Cutting planes from counting electrons and coupling spins: 5 electrons in 8 orbitals of the radical cation of thiozone with its S1–S2 and S2–S3 bonds stretched to 2.55 Å

S₃⁺, the radical cation of thiozone (SMILES S=S=S, with its heavy atoms numbered from the left), with its S1–S2 and S2–S3 bonds stretched from 1.93 to 2.55 Å. It lies in the yz plane. We keep 5 electrons in 8 localized ROHF/cc-pVDZ orbitals of the doublet, and freeze the other 42. Filled in the mean field: 1 = σ(S2–S3), 2 = px(S3). Half filled: 3 = p(S3). Empty: 4 = σ*(S2–S3), 5 = outer px(S3), 6 = outer d(S3), 7 = outer dxz(S3), 8 = outer dxy(S3). Outer orbitals lie beyond the valence shells.

H = Σ h_pq E_pq + ½ Σ (pq|rs)(E_pq E_rs − δ_qr E_ps), where E_pq = a_p†a_q + b_p†b_q, and a and b annihilate up and down electrons. Our bounds are for this finite model, defined by these rounded integrals, with h_pq = h_qp, (pq|rs) = (qp|rs) = (rs|pq) and all others zero. Repulsion integrals under 8 were replaced by their mean field. All energies are in millihartree.
h11 = −2038, h22 = −2095, h33 = −2104, h44 = −1891, h55 = −1154, h66 = −1317, h77 = −1320, h88 = −1347, h13 = 1, h14 = 242, h16 = 136, h25 = 266, h28 = 81, h36 = 1, h46 = −64, h57 = 2, h58 = 14, h78 = −6
(11|11) = 435, (11|22) = 298, (11|33) = 300, (11|44) = 367, (11|55) = 271, (11|66) = 321, (11|77) = 300, (11|88) = 329, (22|22) = 483, (22|33) = 430, (22|44) = 360, (22|55) = 400, (22|66) = 454, (22|77) = 481, (22|88) = 473, (33|33) = 485, (33|44) = 362, (33|55) = 364, (33|66) = 413, (33|77) = 481, (33|88) = 432, (44|44) = 382, (44|55) = 314, (44|66) = 376, (44|77) = 366, (44|88) = 395, (55|55) = 356, (55|66) = 375, (55|77) = 393, (55|88) = 388, (66|66) = 461, (66|77) = 448, (66|88) = 457, (77|77) = 532, (77|88) = 469, (88|88) = 515
(12|12) = 10, (13|13) = 11, (14|14) = 110, (16|16) = 30, (18|18) = 30, (23|23) = 27, (24|24) = 19, (25|25) = 71, (26|26) = 81, (27|27) = 82, (28|28) = 81, (34|34) = 19, (35|35) = 9, (36|36) = 14, (37|37) = 82, (38|38) = 12, (45|45) = 8, (46|46) = 44, (47|47) = 10, (48|48) = 54, (56|56) = 21, (57|57) = 18, (58|58) = 18, (67|67) = 21, (68|68) = 15, (78|78) = 27
(11|14) = 38, (11|16) = −45, (11|25) = −36, (11|28) = −45, (11|46) = 42, (22|14) = −100, (22|16) = −29, (22|25) = −102, (33|14) = −100, (33|16) = −32, (33|25) = −91, (33|46) = 8, (44|14) = −34, (44|16) = −33, (44|25) = −67, (44|28) = −16, (44|46) = 22, (55|14) = −72, (55|16) = −22, (55|25) = −69, (66|14) = −96, (66|16) = −36, (66|25) = −93, (66|46) = 8, (77|14) = −104, (77|16) = −30, (77|25) = −103, (88|14) = −111, (88|16) = −35, (88|25) = −100
(12|18) = −9, (12|24) = −13, (13|34) = −13, (13|78) = −12, (14|16) = 16, (14|25) = 38, (14|58) = −9, (16|25) = 13, (16|28) = 20, (16|46) = −27, (18|24) = 8, (18|26) = −27, (18|37) = −33, (18|48) = −37, (18|56) = 9, (23|67) = 17, (24|26) = −8, (24|37) = −8, (25|46) = −8, (26|37) = 55, (26|48) = 39, (26|56) = −28, (27|34) = −8, (27|57) = −26, (28|46) = −28, (28|58) = −24, (34|78) = 17, (37|45) = 8, (37|48) = 47, (37|56) = −20, (38|47) = 10, (45|48) = 8, (48|56) = −15

How far can a lower bound on the energy E of the lowest doublet be raised by linear inequalities that can be derived by hand, with no new matrix conditions? The variational 2-RDM (two-electron reduced density matrix) lower bound, or bootstrap, is a semidefinite program. Its unknowns are the one- and two-body moments (expectation values), and it minimizes ⟨H⟩ under conditions that the true state meets. The moments that it finds, the minimizer, need not be those of any state. They can be taken real, and averaged over spin rotations and the changes of orbitals' signs that leave H unchanged. For an open shell, averaging over rotations makes the program smaller but the bound weaker. We start with the sum rules ⟨N⟩ = 5, ⟨E_pq N⟩ = 5⟨E_pq⟩ and ⟨S²⟩ = ¾, and with ⟨O†O⟩ ≥ 0 for every O that removes two electrons (the P condition), adds two (Q) or moves one (G). At each step we try several further conditions, and keep the cheapest that gains at least three quarters as much as the best.

For orbital 1, say, n1 = E11, m1 = 2 − n1, q1 = n1 − 1, S1 is its spin, and z1, s1 and d1 project on zero, single and double occupation. A configuration lists the number of electrons in each orbital. The upper bound comes from a truncated configuration-interaction (CI) trial state, here multireference CISD (up to two electrons moved from 22100000, 02120000 or 12110000), at −6908.354. Its main configurations, with their weights rounded down, are 22100000 93.7%, 02120000 3.3%, 12110000 1.2%, 11111000 0.23%, 20100020 0.20%, 20100200 0.19%. We build several such states with the help of full CI, which is affordable here, and pick one with a small error. Full CI also guides the search, by showing how much is left to gain. Numbers are computed in floating point unless they are called proved. Proved bounds are rounded outwards. Unproved energies and gains can be off by 1 in their last digit, as we round them so that they add up. Working uses the printed numbers, an expectation value given without working uses the unrounded moments, and a 0 may be a small number rounded.

Step 1. P, Q and G give −6918.660, which leaves a gap of 10.306. We show a few of the moments, rounded, in units of 10⁻⁵. We mostly pick ones that differ a lot from the trial state's, or that a test below depends on.
moment | meaning | trial state | minimizer
d8 | outer dxy(S3) doubly occupied | 208 | 330
q3 | excess electrons in p(S3) | −236 | 26721
s3 | p(S3) singly occupied | 99760 | 72509
m1n4 | holes in σ(S2–S3) times electrons in σ*(S2–S3) | 15092 | 18325
m1n8 | holes in σ(S2–S3) times electrons in outer dxy(S3) | 323 | 1119
E31² | a pair from σ(S2–S3) to p(S3) | 2 | 2042
E81E73 | electrons from σ(S2–S3) to outer dxy(S3) and from p(S3) to outer dxz(S3) | 2993 | 8296
Against the trial state, the minimizer changes the terms of H that move no electrons by +8.63. Among the others, it saves most on moving two electrons from σ(S2–S3) and p(S3) to outer dxz(S3) and outer dxy(S3) (−3.50), then a pair from p(S3) to outer dxz(S3) (−3.02), then an electron from σ(S2–S3) to σ*(S2–S3) (−3.01).

To find the numbered tests, we scan thousands of simple inequalities at the minimizer, and pick a few that it breaks, favouring short ones with a large estimated gain. For contrast, we sometimes add one that it meets.

(1) An odd number of electrons in σ(S2–S3), σ*(S2–S3), outer d(S3) and outer dxy(S3) leaves a net spin. With Y = m1 − n4 − n6 − n8 + 1 and T = S1 + S4 + S6 + S8, Y + 2Tz is odd, so its square is at least 1, and averaging over rotations gives 3Y² + 4T² ≥ 3.
⟨Y²⟩ = ⟨1 + 3 m1 − n4 − n6 − n8 + 2 z1 + 2 d4 + 2 d6 + 2 d8 − 2 m1n4 − 2 m1n6 − 2 m1n8 + 2 n4n6 + 2 n4n8 + 2 n6n8⟩ = 100000 + 3(9402) − 11001 − 982 − 809 + 2(3843) + 2(5133) + 2(388) + 2(330) − 2(18325) − 2(1079) − 2(1119) + 2(77) + 2(453) + 2(163) = 95142
⟨T²⟩ = ⟨¾ s1 + ¾ s4 + ¾ s6 + ¾ s8 + 2 S1·S4 + 2 S1·S6 + 2 S1·S8 + 2 S4·S6 + 2 S4·S8 + 2 S6·S8⟩ = ¾(1715) + ¾(736) + ¾(206) + ¾(150) + 2(−295) + 2(−228) + 2(−298) + 2(−54) + 2(28) + 2(34) ≈ 479
⟨3Y² + 4T² − 3⟩ = 3(95142) + 4(479) − 300000 = −12658, which is impossible. The trial state gives 7441. Mixing in 12658/20099 ≈ 63% of the trial state would repair it, so alone it can close at most that much of the gap.

(2) An orbital that is empty or doubly occupied acts as a spin ½ (Anderson's pseudospin), which adding a pair flips. W = ¼[(n1 − 1)(n3 − 1) + (E13² + E31²)] is a product of the pseudospins of σ(S2–S3) and p(S3). It is ¼ or −¾ if neither is singly occupied, and otherwise 0. So W ≤ ¼(1 − s3).
⟨¼(1 − s3) − W⟩ = ⟨¼ − ¼ q3 − ¼ s3 + ¼ m1q3 − ½ E31²⟩ = 25000 − ¼(26721) − ¼(72509) + ¼(1) − ½(2042) ≈ −828, which is impossible. The trial state gives 102.

(3) Let F be the part of H on p(S3) and σ*(S2–S3), with the mean field of electrons outside (2 in orbital 1, 2 in orbital 2), which makes h33 = −682, h44 = −566 and h34 = 0.
Diagonalizing it for each number of electrons and spin that can occur there, and rounding down to eighths, shows that F is at least: (0, 0) 0, (1, ½) −682, (2, 0) −881.75, (2, 1) −905, (3, ½) −740, (4, 0) −219.
With X = n3 + n4 − 1 and T = S3 + S4, it follows that F ≥ L = −672.75 − 389 X + 180 X² − 13 T². This is a subsystem constraint.
As plain numbers, the minimizer has ⟨F⟩ = −733.569, ⟨X⟩ = 0.37722, ⟨X²⟩ = 0.51528 and ⟨T²⟩ = 0.53596, so ⟨F − L⟩ = −733.569 + 672.75 + 389(0.37722) − 180(0.51528) + 13(0.53596) ≈ 0.137, so it holds. The trial state gives 1.28.

(4) The spin of σ(S2–S3) can couple to outer dxy(S3) only while that holds one electron, and S1·S8 is −¾ in a singlet and ¼ in a triplet. So S1·S8 ≥ −¾ s8.
⟨¾ s8 + S1·S8⟩ = ¾(150) + (−298) = −185.5, which is impossible. The trial state gives 47. So alone it can close at most 185.5/232.5 ≈ 80% of the gap.

A condition's cost is its number of Lagrange multipliers: one for an equation or inequality, and r(r + 1)/2 for each spin block with r rows, which makes 6304 for P, Q and G. Its gain is the rise in the bound when we add it and solve again.
condition | cost | gain
(1) alone | 1 | 0.463
(2) alone | 1 | 0.160
(4) alone | 1 | 0.150
(1), (2) and (4) | 3 | 0.598
(2) for every choice of orbitals | 56 | 0.183
(4) for every choice of orbitals | 56 | 0.646
We keep (1), (2) and (4), and the gap falls to 9.708.

Step 2. The unit is now 10⁻⁴.
moment | meaning | trial state | minimizer
d5 | outer px(S3) doubly occupied | 17 | 33
d6 | outer d(S3) doubly occupied | 21 | 37
d7 | outer dxz(S3) doubly occupied | 21 | 45
s3 | p(S3) singly occupied | 9976 | 7502
E81E73 | electrons from σ(S2–S3) to outer dxy(S3) and from p(S3) to outer dxz(S3) | 299 | 800

(5) Let T = S2 + S5 + S6, the spin of px(S3), outer px(S3) and outer d(S3), and X = s2 − s5 − s6. If just 2 is singly occupied, X = 1 and a spin is left over, so T² ≥ ¾. Otherwise X ≤ 0. So T² ≥ ¾X.
⟨T² − ¾X⟩ = ⟨(3/2) s5 + (3/2) s6 + 2 S2·S5 + 2 S2·S6 + 2 S5·S6⟩ = (3/2)(12) + (3/2)(20) + 2(−31) + 2(−25) + 2(0) = −64, which is impossible. The trial state gives 17.6. So alone it can close at most 64/81.6 ≈ 78% of the gap.

(6) The spin of outer d(S3) can't pair fully with σ(S2–S3) and px(S3) at once. They have spin j ≤ 1, and its product with a spin ½ is at least −(j + 1)/2. So S6·(S1 + S2) ≥ −s6.
⟨s6 + S1·S6 + S2·S6⟩ = 20 + (−32) + (−25) = −37, which is impossible. The trial state gives 11.2. So alone it can close at most 37/48.2 ≈ 77% of the gap.

(7) An odd number of electrons in p(S3) leaves a net spin. With Y = q3 and T = S3 + 2 S7, Y + 2Tz is odd, so 3Y² + 4T² ≥ 3.
⟨Y²⟩ = ⟨1 − s3⟩ = 10000 − 7502 = 2498
⟨T²⟩ = ⟨¾ s3 + 3 s7 + 4 S3·S7⟩ = ¾(7502) + 3(2) + 4(−21) = 5548.5
⟨3Y² + 4T² − 3⟩ = 3(2498) + 4(5548.5) − 30000 = −312, which is impossible. The trial state gives 286. So alone it can close at most 312/598 ≈ 52% of the gap.

condition | cost | gain
(5) alone | 1 | 0.144
(6) alone | 1 | 0.213
(7) alone | 1 | 0.204
(5), (6) and (7) | 3 | 0.455
(7) for every choice of orbitals | 56 | 0.461
(5) for every choice of orbitals | 168 | 0.237
(6) for every choice of orbitals | 168 | 0.591
We keep (5), (6) and (7), and the gap falls to 9.253.

Step 3.
moment | meaning | trial state | minimizer
d7 | outer dxz(S3) doubly occupied | 21 | 45
d8 | outer dxy(S3) doubly occupied | 21 | 29
q3 | excess electrons in p(S3) | −24 | 2121
s3 | p(S3) singly occupied | 9976 | 7839
E41 | an electron from σ(S2–S3) to σ*(S2–S3) | −652 | −693

(8) While outer dxz(S3) holds one electron, the other orbitals have spin 0 or 1, to make ½ in all. Then S7·S = ½(S² + S7² − (S − S7)²) is ¾ or −¼. So S7·S ≥ −¼ s7.
⟨S7·S⟩ = ⟨¾ s7 + S1·S7 + S2·S7 + S3·S7 + S4·S7 + S5·S7 + S6·S7 + S7·S8⟩ = ¾(6) + (−15) + 1 + (−5) + (−9) + 0 + (−3) + (−1) = −27.5
⟨¼ s7 + S7·S⟩ = ¼(6) + (−27.5) = −26, which is impossible. The trial state gives 22.6. So alone it can close at most 26/48.6 ≈ 53% of the gap.

(9) W = 3 S1·S8 + 2 S2·S8 vanishes unless outer dxy(S3) has an unpaired electron. If only orbital 1 has one too, W ≥ −9/4, and if only 2 has, W ≥ −3/2. If both have, W is 5/4 in the quartet and −5/4 ± ½√7 in the doublets. So, rounding down, W ≥ −(21/8) s8.
⟨(21/8) s8 + 3 S1·S8 + 2 S2·S8⟩ = (21/8)(22) + 3(−17) + 2(−14) = −21.25, which is impossible. The trial state gives 7.4. So alone it can close at most 21.25/28.65 ≈ 74% of the gap.

(10) X = q3 + n7, the electrons in p(S3) and outer dxz(S3) less 1, takes integer values, so X² ≥ X.
⟨X⟩ = ⟨q3 + n7⟩ = 2121 + 96 = 2217
⟨X²⟩ = ⟨1 + n7 − s3 + 2 d7 + 2 q3n7⟩ = 10000 + 96 − 7839 + 2(45) + 2(−89) = 2169
⟨½X(X − 1)⟩ = ½(2169) − ½(2217) = −24, which is impossible. The trial state gives 21.2. So alone it can close at most 24/45.2 ≈ 53% of the gap.

A triangle inequality says that the probabilities of an occupation pattern on three spin orbitals and of its opposite have a nonnegative sum.
condition | cost | gain
(8) alone | 1 | 0.096
(9) alone | 1 | 0.082
(10) alone | 1 | 0.051
(8) for every choice of orbitals | 8 | 0.098
(10) for every choice of orbitals | 28 | 0.051
(9) for every choice of orbitals | 336 | 0.198
all triangle inequalities | 1120 | 0.210
We keep (9) for every choice of orbitals, and the gap falls to 9.055.

Step 4.
moment | meaning | trial state | minimizer
q3 | excess electrons in p(S3) | −24 | 2006
s3 | p(S3) singly occupied | 9976 | 7956
m1n4 | holes in σ(S2–S3) times electrons in σ*(S2–S3) | 1509 | 1826
S2·S5 | spin correlation of px(S3) and outer px(S3) | −20 | −34
E41 | an electron from σ(S2–S3) to σ*(S2–S3) | −652 | −699
Against the trial state, the minimizer changes the terms of H that move no electrons by +8.17. Among the others, it saves most on moving an electron from σ(S2–S3) to σ*(S2–S3) (−3.12), then two electrons from σ(S2–S3) and p(S3) to outer dxz(S3) and outer dxy(S3) (−2.91), then a pair from p(S3) to outer dxz(S3) (−2.58).

(11) The spin of px(S3) can couple to outer px(S3) only while that holds one electron. So S2·S5 ≥ −¾ s5.
⟨¾ s5 + S2·S5⟩ = ¾(40) + (−34) = −4, which is impossible. The trial state gives 0.

(12) X = n4 + n6 − m1, the electrons in σ(S2–S3), σ*(S2–S3) and outer d(S3) less 2, takes integer values, so X² ≥ X.
⟨X⟩ = ⟨n4 + n6 − m1⟩ = 1054 + 95 − 984 = 165
⟨X²⟩ = ⟨m1 + n4 + n6 + 2 z1 + 2 d4 + 2 d6 − 2 m1n4 − 2 m1n6 + 2 n4n6⟩ = 984 + 1054 + 95 + 2(376) + 2(493) + 2(28) − 2(1826) − 2(83) + 2(8) = 125
⟨½X(X − 1)⟩ = ½(125) − ½(165) = −20, which is impossible. The trial state gives 44. So alone it can close at most 20/64 ≈ 31% of the gap.

condition | cost | gain
(11) alone | 1 | 0.063
(12) alone | 1 | 0.024
(8) for every choice of orbitals | 8 | 0.015
(11) for every choice of orbitals | 56 | 0.064
(12) for every choice of orbitals | 56 | 0.025
all triangle inequalities | 1120 | 0.141
We keep all triangle inequalities, and the gap falls to 8.914.

One more scan finds no promising inequality that differs much from the earlier tests, so we stop.

Erdahl's T1 condition is ⟨O†O + OO†⟩ ≥ 0 for any sum O of products of three annihilators. The three-body terms cancel. T2 is like T1, but for products of a creator followed by two annihilators. T2′ extends T2 by letting each of its two squares add its own single annihilators, on any of the same orbitals, to O.
These four additions cost 1462, and close 14% of the gap. Leaving out each addition in turn would lose 0.172, 0.000, 0.129 and 0.141. So (5), (6) and (7) could now be dropped. For comparison, P, Q and G would leave 7.718 with all of T1 at a cost of 15792, or 0.457 with all of T2′ at a cost of 164856. On top of all of T2′, our inequalities would still gain 0.005, so it doesn't imply them all.

For the member of the multiplet with Sz = S, which S₊ annihilates, instead of the average over rotations, P, Q and G alone would cost 18200 and leave an energy gap of 5.495.

For the conditions that we kept, the Lagrange multipliers write H as a constant plus terms with nonnegative expectation values (a sum-of-squares certificate, too long to print). Rounding them and the trial state, checking in exact arithmetic and rounding the result outwards proves −6917.268 ≤ E ≤ −6908.354.
Evaluating the certificate in the trial state shows where the remaining gap is, rounded so as to add up: 2.267 in P, 1.336 in Q, 4.265 in G, 0.293 in (1), (2) and (4), 0.699 in (9) for every choice of orbitals and 0.054 in all triangle inequalities. The other condition has under 0.001. Full CI gives −6908.472, so 0.118 of the gap is the trial state's own error.